Two-electron density-matrix bounds for isofulminic acid (HONC), (6e, 5o)

The model geometry is planar Cs, with these bond lengths in Å: N–O 1.31; C–N 1.17; O–H 0.94. Angles: O–N–C 180°, H–O–N 110°. H is the Coulomb Hamiltonian of 6 electrons in the 5 natural orbitals of a ¹A′ CASSCF/cc-pVDZ solution, with 8 inner orbitals (7 a′, 1 a″) kept full. This finite model is defined by its integrals in double precision, and its lower bounds say nothing about the continuum.

Orbitals (Cs labels; main atomic weights):
1 (a′): on C; C 2s 65%, C 2p 31%
2 (a′): in-plane π(C–N); N 2p 66%, C 2p 32%
3 (a″): π(C–N); N 2p 62%, C 2p 35%
4 (a″): π*(C–N); C 2p 63%, N 2p 33%
5 (a′): in-plane π*(C–N); C 2p 66%, N 2p 31%

The determinant Φ with occupations |22200⟩ lies at −167.6430 hartree. E is H's lowest singlet eigenvalue, in millihartree (mEh) from there, and −E will be called the correlation energy. How closely does each positivity condition bound E, and what does it forbid?

Energy bounds are rounded outwards (lower ones down, upper ones up). The gaps and percentages that follow come from the printed numbers, and are rounded down where marked ≥.

⟨H⟩ is linear in the one- and two-electron density matrices (the moments), so its minimum under conditions that every state obeys is a lower bound, here certified in interval arithmetic. The minimizing moments are called the optimum. With annihilators a, occupations n = a†a and their total N, ⟨B†B⟩ ≥ 0 for any linear combination B of monomials aa (D), a†a† (Q) or a†a (G). For aaa (T1) or a†aa (T2), the three-electron terms cancel in ⟨B†B + BB†⟩ ≥ 0. The moments are spin-invariant, and obey the sum rules ⟨X(N − 6)⟩ = ⟨XS_z⟩ = 0 for X = 1 or a†a. So the 6 electrons form 6 singlet and 9 triplet pairs, and the 4 holes 3 and 3. The 106 distinct moments fill blocks of these sizes.
operators | A′ | A″
D, Q, spin 0 | 9 | 6
D, Q, spin 1 | 4 | 6
G, spin 0 | 13 | 12
G, spin 1 | 13 | 12
T1, spin 1/2 | 20 | 20
T1, spin 3/2 | 4 | 6
T2, spin 1/2 | 63 | 62
T2, spin 3/2 | 24 | 26

H couples Φ by V = 234 mEh to a function with occupations |21111⟩ that lies Δ = 1257 above it, so those two alone reach about Δ/2 − √(V² + Δ²/4) = −42. Full CI (28 ¹A′ functions) gives a state Ψ with the leading weights |22200⟩ 0.943, |21111⟩ 0.021, |22020⟩ 0.014, |20202⟩ 0.013, |02202⟩ 0.0033, |02220⟩ 0.0029 and occupations 1.987, 1.950, 1.947, 0.059, 0.057. Ψ proves E ≤ −79.557 and is numerically exact, so a lower bound's gap to that is its own slack. Among cheaper upper bounds, CISD (16 functions) gives −75.7 and CISDT (24 functions) gives −77.62.

In the ladder, Pauli caps each spin orbital at one electron. An eigenvalue is the least value of a condition's mean square over B with coefficients of norm 1, and the last column has those below −10⁻⁵ of the next two conditions, at each optimum.
conditions | E ≥ | gap | gap over −E | seconds | eigenvalues
D | −1704 | 1624.443 | 2042% | 0.02 | Q −2.0, G −6.0
D+Pauli | −1358 | 1278.443 | 1607% | 0.02 | Q −1.0, G −2.9
DQ | −268.1 | 188.543 | 237% | 0.03 | G −0.49, T1 −0.23
DG | −98.00 | 18.443 | 23% | 0.04 | Q −0.046, T1 −0.021
DQG | −83.29 | 3.733 | 4.7% | 0.06 | T1 −0.0068, T2 −0.0098
DQG+T1 | −81.75 | 2.193 | 2.8% | 0.09 | T2 −0.0018
DQG+T2 | −80.193 | 0.636 | 0.80% | 0.2 | –
DQG+T1+T2 | −80.193 | 0.636 | 0.80% | 0.3 | –

D alone lets orbital 1 [on C] hold 3.00 electrons, and Pauli closes 21% of the D gap.

The D+Pauli optimum violates Q, for example on orbital 1 [on C]. For B = a†₁↑a†₁↓, B†B = (1−n₁↑)(1−n₁↓) = 1 − n₁↑ − n₁↓ + n₁↑n₁↓ has the mean 0.007 in Ψ, but −0.998 in that optimum. In all, Q closes 85% of the D+Pauli gap. Imposing this inequality alone gives E ≥ −1034, or 30% of the gain from Q.

The DQ optimum violates G, for example on orbitals 2 [in-plane π(C–N)], 3 [π(C–N)], 4 [π*(C–N)] and 5 [in-plane π*(C–N)]. Take B₁ = a†₄↓a₃↓, B₂ = a†₅↑a₂↑ and B₃ = a†₃↑a₄↑.
rounded mean of | Ψ | DQ
B₁†B₁ = n₃↓(1−n₄↓) = n₃↓ − n₃↓n₄↓ | 0.970 | 0.895
B₂†B₂ = n₂↑(1−n₅↑) = n₂↑ − n₂↑n₅↑ | 0.971 | 0.893
B₃†B₃ = (1−n₃↑)n₄↑ = n₄↑ − n₃↑n₄↑ | 0.026 | 0.103
B₁†B₂ = a†₃↓a₄↓a†₅↑a₂↑ = −a†₃↓a†₅↑a₄↓a₂↑ | 0.014 | 0.002
B₁†B₃ = a†₃↓a₄↓a†₃↑a₄↑ = a†₃↑a†₃↓a₄↓a₄↑ | −0.120 | −0.303
B₂†B₃ = a†₂↑a₅↑a†₃↑a₄↑ = −a†₂↑a†₃↑a₅↑a₄↑ | −0.058 | −0.299
For B = B₁ + B₂ + 3B₃, the last column gives ⟨B†B⟩ = 0.895 + 0.893 + 9×0.103 + 2×0.002 − 6×0.303 − 6×0.299 = −0.893, against 1.135 in Ψ. In all, G closes 98% of the DQ gap. Imposing this 3×3 block alone gives E ≥ −234.1, or 18% of the gain from G. All of G on these 4 orbitals gives E ≥ −88.67, or 97% of that gain.

The DG optimum violates Q, for example on orbitals 1 [on C], 3 [π(C–N)] and 4 [π*(C–N)]. Take B₁ = a†₄↑a†₄↓, B₂ = a†₃↑a†₃↓ and B₃ = a†₁↑a†₁↓.
rounded mean of | Ψ | DG
B₁†B₁ = (1−n₄↑)(1−n₄↓) = 1 − n₄↑ − n₄↓ + n₄↑n₄↓ | 0.960 | 0.956
B₂†B₂ = (1−n₃↑)(1−n₃↓) = 1 − n₃↑ − n₃↓ + n₃↑n₃↓ | 0.016 | 0.017
B₃†B₃ = (1−n₁↑)(1−n₁↓) = 1 − n₁↑ − n₁↓ + n₁↑n₁↓ | 0.007 | 0.008
B₁†B₂ = a₄↓a₄↑a†₃↑a†₃↓ = a†₃↑a†₃↓a₄↓a₄↑ | −0.120 | −0.146
B₁†B₃ = a₄↓a₄↑a†₁↑a†₁↓ = a†₁↑a†₁↓a₄↓a₄↑ | −0.053 | −0.119
B₂†B₃ = a₃↓a₃↑a†₁↑a†₁↓ = a†₁↑a†₁↓a₃↓a₃↑ | 0.007 | 0.000
For B = B₁ + 3B₂ + 3B₃, the last column gives ⟨B†B⟩ = 0.956 + 9×0.017 + 9×0.008 − 6×0.146 − 6×0.119 + 18×0.000 = −0.409, against 0.255 in Ψ. In all, Q closes 80% of the DG gap. Imposing this 3×3 block alone gives E ≥ −94.89, or 21% of the gain from Q. All of Q on these 3 orbitals gives E ≥ −94.60, or 23% of that gain.

The DQG optimum violates T1, for example on orbitals 1 [on C], 3 [π(C–N)] and 4 [π*(C–N)]. Take B₁ = a₄↑a₁↓a₁↑ and B₂ = a₄↑a₃↓a₃↑ (braces are anticommutators).
rounded mean of | Ψ | DQG
{B₁†, B₁} = n₁↑n₁↓n₄↑ + (1−n₁↑)(1−n₁↓)(1−n₄↑) = 1 − n₁↑ − n₁↓ − n₄↑ + n₁↑n₁↓ + n₁↑n₄↑ + n₁↓n₄↑ | 0.0294 | 0.0265
{B₂†, B₂} = n₃↑n₃↓n₄↑ + (1−n₃↑)(1−n₃↓)(1−n₄↑) | 0.0035 | 0.0011
{B₁†, B₂} = [n₄↑ + (1−n₄↑)]a†₁↑a†₁↓a₃↓a₃↑ = a†₁↑a†₁↓a₃↓a₃↑ | 0.0073 | 0.0086
In the last column the cross term's size exceeds the Cauchy–Schwarz limit √(0.0265×0.0011) = 0.0054. For B = B₁ − 3B₂, ⟨B†B + BB†⟩ = 0.0265 + 9×0.0011 − 6×0.0086 = −0.0152, against 0.0171 in Ψ. In all, T1 closes 41% of the DQG gap. Imposing this 2×2 block alone gives E ≥ −83.24, or 3.2% of the gain from T1. All of T1 on these 3 orbitals gives E ≥ −83.20, or 5.8% of that gain.

The DQG optimum violates T2, for example on orbitals 2 [in-plane π(C–N)], 3 [π(C–N)], 4 [π*(C–N)] and 5 [in-plane π*(C–N)]. Take B₁ = a†₂↓a₃↓a₃↑ and B₂ = a†₅↓a₄↑a₃↓.
rounded mean of | Ψ | DQG
{B₁†, B₁} = (1−n₂↓)n₃↑n₃↓ + n₂↓(1−n₃↑)(1−n₃↓) = n₂↓ − n₂↓n₃↑ − n₂↓n₃↓ + n₃↑n₃↓ | 0.0283 | 0.0336
{B₂†, B₂} = n₃↓n₄↑(1−n₅↓) + (1−n₃↓)(1−n₄↑)n₅↓ | 0.0104 | 0.0040
{B₁†, B₂} = −[n₃↓ + (1−n₃↓)]a†₃↑a†₅↓a₄↑a₂↓ = −a†₃↑a†₅↓a₄↑a₂↓ | 0.0138 | 0.0150
In the last column the cross term's size exceeds the Cauchy–Schwarz limit √(0.0336×0.0040) = 0.0116. For B = B₁ − 2B₂, ⟨B†B + BB†⟩ = 0.0336 + 4×0.0040 − 4×0.0150 = −0.0104, against 0.0147 in Ψ. In all, T2 closes 83% of the DQG gap. Imposing this 2×2 block alone gives E ≥ −83.24, or 1.6% of the gain from T2. All of T2 on these 4 orbitals gives E ≥ −81.65, or 53% of that gain.

The DQG+T1 optimum violates T2, for example on orbitals 3 [π(C–N)], 4 [π*(C–N)] and 5 [in-plane π*(C–N)]. Take B₁ = a†₅↓a₅↑a₄↑ and B₂ = a†₃↓a₄↑a₃↑.
rounded mean of | Ψ | DQG+T1
{B₁†, B₁} = n₄↑n₅↑(1−n₅↓) + (1−n₄↑)(1−n₅↑)n₅↓ = n₅↓ + n₄↑n₅↑ − n₄↑n₅↓ − n₅↑n₅↓ | 0.00696 | 0.00764
{B₂†, B₂} = n₃↑(1−n₃↓)n₄↑ + (1−n₃↑)n₃↓(1−n₄↑) | 0.00103 | 0.00110
{B₁†, B₂} = −[n₄↑ + (1−n₄↑)]a†₃↓a†₅↑a₅↓a₃↑ = −a†₃↓a†₅↑a₅↓a₃↑ | −0.00264 | −0.00298
In the last column the cross term's size exceeds the Cauchy–Schwarz limit √(0.00764×0.00110) = 0.00290. For B = B₁ + 3B₂, ⟨B†B + BB†⟩ = 0.00764 + 9×0.00110 − 6×0.00298 = −0.00034, against 0.00039 in Ψ. In all, T2 closes 71% of the DQG+T1 gap. Imposing this 2×2 block alone gains next to nothing. All of T2 on these 3 orbitals gains next to nothing.

The optima's moments, here and above, are uncertified. In this selection, n with no arrow counts both spins, and S is an orbital's spin.
rounded mean of | Ψ | DQG+T1+T2 | DQG+T1 | DQG | DQ
n₁ | 1.987 | 1.987 | 1.985 | 1.984 | 1.988
n₂ | 1.950 | 1.948 | 1.946 | 1.944 | 1.793
n₃ | 1.947 | 1.946 | 1.943 | 1.941 | 1.794
n₄ | 0.059 | 0.060 | 0.063 | 0.066 | 0.211
n₅ | 0.057 | 0.059 | 0.062 | 0.065 | 0.214
a†₄↑a†₄↓a₃↓a₃↑ | −0.120 | −0.121 | −0.124 | −0.131 | −0.303
a†₅↑a†₅↓a₂↓a₂↑ | −0.116 | −0.117 | −0.120 | −0.126 | −0.301
a†₅↑a†₅↓a₁↓a₁↑ | −0.056 | −0.057 | −0.059 | −0.063 | −0.064
S₃·S₄ | −0.014 | −0.014 | −0.016 | −0.013 | −0.002
S₂·S₅ | −0.014 | −0.014 | −0.016 | −0.013 | −0.004

So −80.193 ≤ E ≤ −79.557. CISD provably holds at least 75.7/83.29 ≥ 90.8% of the correlation energy by DQG, and 75.7/80.193 ≥ 94.3% by DQG+T1+T2.